Local energies for the transverse-field Ising model on a graph of five sites and seven bonds

The bonds ⟨ij⟩ are 1–2, 1–3, 1–4, 2–3, 2–4, 3–4, 4–5. With Pauli matrices, H = Σ J ZᵢZⱼ − Σ h Xᵢ. Enclose the lowest eigenvalue E₀ for
  (a) J = 1; h = 2
  (b) J = −1; h = 3
  (c) J = −1; h = 2

Bounds are rounded outwards (lower ones down, upper ones up). Percentages come from the rounded numbers as printed.

(a) No off-diagonal element is positive, so by Perron–Frobenius some ground state is nonnegative and has every symmetry. Up to the site permutations (1 2 3) and (1 2), and flipping all spins, the amplitudes (with their weights) are ψ₁ on ↑↑↑↑↑ (2), ψ₂ on ↓↑↑↑↑ (6), ψ₃ on ↑↑↑↓↑ (2), ψ₄ on ↑↑↑↑↓ (2), ψ₅ on ↓↓↑↑↑ (6), ψ₆ on ↓↑↑↓↑ (6), ψ₇ on ↓↑↑↑↓ (6), ψ₈ on ↑↑↑↓↓ (2). The weight w counts the configurations that share an amplitude. H is symmetric for the squared norm Σ wψ², and ⟨H⟩ = Σ wψ(Hψ)/Σ wψ². On the amplitudes, H acts as
  (Hψ)₁ = 7ψ₁ − 6ψ₂ − 2ψ₃ − 2ψ₄
  (Hψ)₂ = −2ψ₁ + ψ₂ − 4ψ₅ − 2ψ₆ − 2ψ₇
  (Hψ)₃ = −2ψ₁ − ψ₃ − 6ψ₆ − 2ψ₈
  (Hψ)₄ = −2ψ₁ + 5ψ₄ − 6ψ₇ − 2ψ₈
  (Hψ)₅ = −4ψ₂ − ψ₅ − 2ψ₆ − 2ψ₇ − 2ψ₈
  (Hψ)₆ = −2ψ₂ − 2ψ₃ − 2ψ₅ − 3ψ₆ − 4ψ₇
  (Hψ)₇ = −2ψ₂ − 2ψ₄ − 2ψ₅ − 4ψ₆ − ψ₇
  (Hψ)₈ = −2ψ₃ − 2ψ₄ − 6ψ₅ + ψ₈
The row sums are −3, −9, −11, −5, −11, −13, −11, −9, so E₀ ≥ −13 (Gershgorin).

For any positive ψ, the lowest level is a weighted average of the entry-by-entry ratios Hψ/ψ, as the overlap of ψ with that nonnegative ground state shows. So the least ratio is a lower bound (Barta), while ⟨H⟩ is an upper bound. ψ = (3, 4, 5, 3, 5, 6, 5, 4) gives Hψ = (−19, −44, −55, −29, −51, −66, −53, −42), with ratios of about −6.33, −11, −11, −9.67, −10.2, −11, −10.6, −10.5. The least gives E₀ ≥ −11, and ⟨H⟩ = (−114 − 1056 − 550 − 174 − 1530 − 2376 − 1590 − 336)/(18 + 96 + 50 + 18 + 150 + 216 + 150 + 32) = −3863/365 ≤ −10.5835.

ψ = (8, 13, 17, 9, 16, 20, 16, 13) gives Hψ = (−74, −139, −179, −93, −166, −216, −172, −135), with ratios of about −9.25, −10.69, −10.53, −10.33, −10.375, −10.8, −10.75, −10.38. The least gives E₀ ≥ −54/5 = −10.8, and ⟨H⟩ = (−1184 − 10842 − 6086 − 1674 − 15936 − 25920 − 16512 − 3510)/(128 + 1014 + 578 + 162 + 1536 + 2400 + 1536 + 338) ≤ −10.6167.

Hence −10.8 ≤ E₀ ≤ −10.6167, a gap of 2.4% of the trial energy's depth below the best unsymmetrized configuration (at −3). Numerically (uncertified) E₀ ≈ −10.6222, so the lower bound has 97% of the slack.

(b) Now
  (Hψ)₁ = −7ψ₁ − 9ψ₂ − 3ψ₃ − 3ψ₄
  (Hψ)₂ = −3ψ₁ − ψ₂ − 6ψ₅ − 3ψ₆ − 3ψ₇
  (Hψ)₃ = −3ψ₁ + ψ₃ − 9ψ₆ − 3ψ₈
  (Hψ)₄ = −3ψ₁ − 5ψ₄ − 9ψ₇ − 3ψ₈
  (Hψ)₅ = −6ψ₂ + ψ₅ − 3ψ₆ − 3ψ₇ − 3ψ₈
  (Hψ)₆ = −3ψ₂ − 3ψ₃ − 3ψ₅ + 3ψ₆ − 6ψ₇
  (Hψ)₇ = −3ψ₂ − 3ψ₄ − 3ψ₅ − 6ψ₆ + ψ₇
  (Hψ)₈ = −3ψ₃ − 3ψ₄ − 9ψ₅ − ψ₈
The row sums are −22, −16, −14, −20, −14, −12, −14, −16, so E₀ ≥ −22.

ψ = (4, 3, 2, 3, 2, 2, 2, 2) gives Hψ = (−70, −39, −34, −51, −34, −27, −34, −35), with ratios −17.5, −13, −17, −17, −17, −13.5, −17, −17.5. The least gives E₀ ≥ −35/2 = −17.5, and ⟨H⟩ = (−560 − 702 − 136 − 306 − 408 − 324 − 408 − 140)/(32 + 54 + 8 + 18 + 24 + 24 + 24 + 8) = −373/24 ≤ −15.5416.

ψ = (12, 7, 6, 10, 6, 5, 6, 7) gives Hψ = (−195, −112, −96, −161, −90, −78, −93, −109), with ratios of about −16.25, −16, −16, −16.1, −15, −15.6, −15.5, −15.57. The least gives E₀ ≥ −65/4 = −16.25, and ⟨H⟩ = (−4680 − 4704 − 1152 − 3220 − 3240 − 2340 − 3348 − 1526)/(288 + 294 + 72 + 200 + 216 + 150 + 216 + 98) ≤ −15.7822.

Hence −16.25 ≤ E₀ ≤ −15.7822, a gap of 5.3% of the trial energy's depth below the best unsymmetrized configuration (at −7). Numerically E₀ ≈ −15.7985, so the lower bound has 97% of the slack.

(c) Now
  (Hψ)₁ = −7ψ₁ − 6ψ₂ − 2ψ₃ − 2ψ₄
  (Hψ)₂ = −2ψ₁ − ψ₂ − 4ψ₅ − 2ψ₆ − 2ψ₇
  (Hψ)₃ = −2ψ₁ + ψ₃ − 6ψ₆ − 2ψ₈
  (Hψ)₄ = −2ψ₁ − 5ψ₄ − 6ψ₇ − 2ψ₈
  (Hψ)₅ = −4ψ₂ + ψ₅ − 2ψ₆ − 2ψ₇ − 2ψ₈
  (Hψ)₆ = −2ψ₂ − 2ψ₃ − 2ψ₅ + 3ψ₆ − 4ψ₇
  (Hψ)₇ = −2ψ₂ − 2ψ₄ − 2ψ₅ − 4ψ₆ + ψ₇
  (Hψ)₈ = −2ψ₃ − 2ψ₄ − 6ψ₅ − ψ₈
The row sums are −17, −11, −9, −15, −9, −7, −9, −11, so E₀ ≥ −17.

ψ = (6, 3, 3, 4, 2, 2, 2, 3) gives Hψ = (−74, −31, −27, −50, −24, −18, −24, −29), with ratios of about −12.33, −10.33, −9, −12.5, −12, −9, −12, −9.67. The least gives E₀ ≥ −25/2 = −12.5, and ⟨H⟩ = (−888 − 558 − 162 − 400 − 288 − 216 − 288 − 174)/(72 + 54 + 18 + 32 + 24 + 24 + 24 + 18) = −1487/133 ≤ −11.1804.

ψ = (19, 8, 7, 14, 6, 5, 6, 8) gives Hψ = (−223, −92, −77, −160, −64, −51, −70, −86), with ratios of about −11.74, −11.5, −11, −11.43, −10.67, −10.2, −11.67, −10.75. The least gives E₀ ≥ −223/19 ≥ −11.7369, and ⟨H⟩ = (−8474 − 4416 − 1078 − 4480 − 2304 − 1530 − 2520 − 1376)/(722 + 384 + 98 + 392 + 216 + 150 + 216 + 128) ≤ −11.3521.

Hence −11.7369 ≤ E₀ ≤ −11.3521, a gap of 8.8% of the trial energy's depth below the best unsymmetrized configuration (at −7). Numerically E₀ ≈ −11.3806, so the lower bound has 93% of the slack.